Ising triangular-lattice fragment of six spins with a mode that stretches one bond and shortens another

With Pauli matrices X, Y, Z, and no cut-off on the quanta, whose energy is the unit,
H = h + a†a + gV(a + a†), g = 0.6,
h = 0.25(X₁ + X₂ + X₃ + X₄ + X₅ + X₆) − 0.5(Z₁Z₂ + Z₂Z₃ + Z₃Z₄ + Z₄Z₅ + Z₄Z₆ + Z₅Z₆),
V = −Z₄Z₅ + Z₄Z₆.
Enclose the lowest energy E.

Bounds are rounded outwards (lower ones down, upper ones up). Gaps come from the printed numbers.

h has the lowest level −3.2138. With |A|² = A†A, dropping |a + gV|² leaves h − 0.36V² ≥ −3.349, where
V² = 2 − 2Z₅Z₆.
The bound ignores the commutators
C = [h, V] = 0.5i(Y₄Z₅ + Z₄Y₅ − Y₄Z₆ − Z₄Y₆),
D = [V, C] = −2X₄ − X₅ − X₆ + 2X₄Z₅Z₆,
C†C = 1 + 0.5(X₄X₅ + X₄X₆ − Y₅Y₆ − Z₅Z₆).

Eigenstates have ⟨[H, Va]⟩ = ⟨(C − V)a − gV²⟩ = 0. Adding cg times this and its adjoint turns the square into |a + g(1 − c)V − gcC|², and leaves h − g²[(1 + c²)V² − c(1 − c)D + c²C†C]. Its lowest level, a lower bound on E for any c, is at least −3.291 at c = 0.15, −3.284 at 0.2, −3.284 at 0.25, −3.288 at 0.3 and −3.315 at 0.4 (near the best of eleven values tried, 10 ms in all). For c = 0.25 the operator is
h − 0.3825V² + 0.0675D − 0.0225C†C = −0.7875 + 0.25(X₁ + X₂ + X₃) + 0.115X₄ + 0.1825(X₅ + X₆) − 0.5(Z₁Z₂ + Z₂Z₃ + Z₃Z₄ + Z₄Z₅ + Z₄Z₆) − 0.01125(X₄X₅ + X₄X₆ − Y₅Y₆) + 0.27625Z₅Z₆ + 0.135X₄Z₅Z₆.

The adiabatic bound works with the coordinate q = (a + a†)/2 instead. The zero-point energy of an oscillator of frequency κ gives a†a ≥ (1 − κ²)q² − (1 − κ)/2, and what is left can be minimized at each q. The lowest level of h + 1.2qV is concave in q, so it lies above its chords, and its slope is at most 2.4 in size. At q = 0, ±0.2, …, ±1.4 it is at least −3.214, −3.218, −3.232, −3.269, −3.387, −3.688, −4.107, −4.56. With κ = 0.5 the worst piece is −3.214 − 0.02q + 0.75q² − 0.25, at q ≈ 0.013, so E ≥ −3.465. A finer and wider grid gives −3.464 at κ = 0.5, and a coherent state at q = 0 gives E ≤ −3.213.

Ritz gives −3.232 with 1 quantum, −3.2402 with 2, −3.24458 with 4 and −3.2450176 with 8. From below, E ≥ x if every 64×64 pivot Fₙ = h + n − x − (n + 1)g²VFₙ₊₁⁻¹V is positive, where a completed square shows Fₙ ≥ n/2 for large n. With that and Ritz at 17 quanta, E is in [−3.2450183, −3.2450182] (70 ms). Relative to the shift from h's level (≈ 0.0312) the gaps are 333% (square), 125% (commutator) and 702% (adiabatic).

uncertified means | h | V² | D | C†C
lowest level at c = 0 | −3.01 | 0.95 | 1.78 | 0.98
at c = 0.25 | −3.08 | 0.70 | 1.31 | 0.81
Ritz state, with ⟨a†a⟩ ≈ 0.043 | −3.14 | 0.38 | 0.83 | 0.75

As g varies, with the lower bounds on the left:
g | square | commutator (c) | adiabatic (κ) | E | coherent state
0.15 | −3.217 | −3.216 (0.2) | −3.229 (0.97) | [−3.215, −3.214] | −3.213
0.3 | −3.229 | −3.222 (0.2) | −3.264 (0.9) | [−3.219, −3.218] | −3.213
0.45 | −3.257 | −3.236 (0.25) | −3.339 (0.75) | [−3.226, −3.225] | −3.213
0.6 | −3.349 | −3.284 (0.25) | −3.464 (0.5) | [−3.246, −3.245] | −3.213
0.9 | −4.580 | −4.479 (0.1) | −4.878 (0.1) | [−4.401, −4.400] | −4.395
1.2 | −7.028 | −6.937 (0.05) | −7.391 (0.05) | [−6.903, −6.902] | −6.901